Three lower bounds compared for a linear rotor in an axial field

(a) A linear rotor has H = L² + V with V = −2 cos²θ + cos⁴θ, in units of its rotational constant. E₀ is its lowest energy. Bound E₀ by a solvable potential, by a factorization and by Temple's inequality.
(b) As in (a), with V = −2 cos²θ + 6 cos⁴θ.

Bounds are rounded outwards (lower ones down, upper ones up), and energy variances are rounded up. Gaps, percentages and ratios of misses come from the rounded numbers as printed.

(a) The ground state has no node, so work among functions of θ alone. Here ∇²ψ = ψ″ + ψ′ cot θ, with weight sin θ. With c = cos θ ∈ [−1, 1], V = c⁴ − 2c².

Without V, level n is n(n + 1). Since
  V + 1 = c⁴ − 2c² + 1 = (1 − c²)² ≥ 0
min–max gives E₀ ≥ −1.

For real W(θ), integrating ‖ψ′ + Wψ‖² by parts gives H = A†A + U, with A = d/dθ + W and U = V + div W − W², where div W = W′ + W cot θ. As A†A ≥ 0, E₀ ≥ inf U, and a number lies under U if the difference can be written with no negative term. With W = ac sin θ, U = (a² + 1)c⁴ + (−a² + 3a − 2)c² − a, and inf U is largest near a = 0.412. For W = (c/2) sin θ,
  div W = 3c²/2 − 1/2 and W² = c²/4 − c⁴/4
  U = 5c⁴/4 − 3c²/4 − 1/2
  U + 49/80 = 5c⁴/4 − 3c²/4 + 9/80 = (5/4)(c² − 3/10)² ≥ 0
so E₀ ≥ −49/80 = −0.6125.

Let E₁ be the next level in this sector. Without V, level n is n(n + 1). Since
  V + 1 = c⁴ − 2c² + 1 = (1 − c²)² ≥ 0
min–max gives E₁ ≥ 2 − 1 = 1. If E₁ ≥ ρ, then (H − E₀)(H − ρ) ≥ 0, so a state of mean energy η < ρ and variance σ² gives Temple's bounds η − σ²/(ρ − η) ≤ E₀ ≤ η.

For ψ = 1 + c²/5, Hψ = c⁶/5 + 3c⁴/5 − 4c²/5 − 2/5. Averaging over the normalized measure, ⟨cⁿ⁺²⟩/⟨cⁿ⟩ = (n + 1)/(n + 3) and odd moments vanish, so ⟨c²⟩ = 1/3, ⟨c⁴⟩ = 1/5, ⟨c⁶⟩ = 1/7, ⟨c⁸⟩ = 1/9, ⟨c¹⁰⟩ = 1/11 and ⟨c¹²⟩ = 1/13. Then
  ‖ψ‖² = ⟨c⁴/25 + 2c²/5 + 1⟩ = 1/125 + 2/15 + 1 = 428/375
  (ψ, Hψ) = ⟨c⁸/25 + 8c⁶/25 + 11c⁴/25 − 22c²/25 − 2/5⟩ = 1/225 + 8/175 + 11/125 − 22/75 − 2/5 = −4372/7875
  ‖Hψ‖² = ⟨c¹²/25 + 6c¹⁰/25 + c⁸/25 − 28c⁶/25 + 4c⁴/25 + 16c²/25 + 4/25⟩ = 1/325 + 6/275 + 1/225 − 4/25 + 4/125 + 16/75 + 4/25 = 44188/160875
so η = (−4372/7875)/(428/375) = −1093/2247 and σ² = (44188/160875)/(428/375) − (1093/2247)² < 0.00405. Thus E₀ ≥ −1093/2247 − 0.00405/(1 + 1093/2247) > −0.48916.

So −0.48916 ≤ E₀ ≤ −0.48642, a gap of 0.53% of the zero-point energy (0.513). Numerically (uncertified) E₀ ≈ −0.486646. On the same scale the lower bounds −1.00000, −0.61250 and −0.48916 miss it by 100%, 25% and 0.49%, and the upper by 0.044%. Here Temple's inequality comes 0.125854/0.002514 ≈ 50 times closer than the factorization.

(b) With c = cos θ ∈ [−1, 1], V = 6c⁴ − 2c².

Without V, level n is n(n + 1). Since
  V + 1/6 = 6c⁴ − 2c² + 1/6 = 6(c² − 1/6)² ≥ 0
min–max gives E₀ ≥ −1/6.

With W = (bc³ + ac) sin θ, U = b²c⁸ + (2ab − b²)c⁶ + (a² − 2ab + 5b + 6)c⁴ + (−a² + 3a − 3b − 2)c² − a, and inf U is largest near a = −0.375 and b = −1.16. For W = (−23c³/20 − 3c/8) sin θ,
  div W = −23c⁴/4 + 93c²/40 + 3/8 and W² = −529c⁸/400 + 23c⁶/50 + 231c⁴/320 + 9c²/64
  U = 529c⁸/400 − 23c⁶/50 − 151c⁴/320 + 59c²/320 + 3/8
  U − 887/2400 = (c² − 1/2)²(529c⁴/400 + 69c²/80 + 27/1600) + (69/1600)(c² − 1/6)² ≥ 0
so E₀ ≥ 887/2400 > 0.3695.

Without V, level n is n(n + 1). Since
  V + 1/6 = 6c⁴ − 2c² + 1/6 = 6(c² − 1/6)² ≥ 0
min–max gives E₁ ≥ 2 − 1/6 = 11/6.

For ψ = 1 − 3c²/8, Hψ = −9c⁶/4 + 27c⁴/4 − 17c²/4 + 3/4. Averaging over the normalized measure, ⟨cⁿ⁺²⟩/⟨cⁿ⟩ = (n + 1)/(n + 3) and odd moments vanish, so ⟨c²⟩ = 1/3, ⟨c⁴⟩ = 1/5, ⟨c⁶⟩ = 1/7, ⟨c⁸⟩ = 1/9, ⟨c¹⁰⟩ = 1/11 and ⟨c¹²⟩ = 1/13. Then
  ‖ψ‖² = ⟨9c⁴/64 − 3c²/4 + 1⟩ = 9/320 − 1/4 + 1 = 249/320
  (ψ, Hψ) = ⟨27c⁸/32 − 153c⁶/32 + 267c⁴/32 − 145c²/32 + 3/4⟩ = 3/32 − 153/224 + 267/160 − 145/96 + 3/4 = 67/210
  ‖Hψ‖² = ⟨81c¹²/16 − 243c¹⁰/8 + 1035c⁸/16 − 243c⁶/4 + 451c⁴/16 − 51c²/8 + 9/16⟩ = 81/208 − 243/88 + 115/16 − 243/28 + 451/80 − 17/8 + 9/16 = 1061/5005
so η = (67/210)/(249/320) = 2144/5229 and σ² = (1061/5005)/(249/320) − (2144/5229)² < 0.105. Thus E₀ ≥ 2144/5229 − 0.105/(11/6 − 2144/5229) > 0.3362.

So 0.3695 ≤ E₀ ≤ 0.4101, a gap of 7.1% of the zero-point energy (0.572). Numerically (uncertified) E₀ ≈ 0.40506. On the same scale the lower bounds −0.1667, 0.3695 and 0.3362 miss it by 100%, 6.2% and 12%, and the upper by 0.88%. Here the factorization comes 0.06886/0.03556 ≈ 1.9 times closer than Temple's inequality.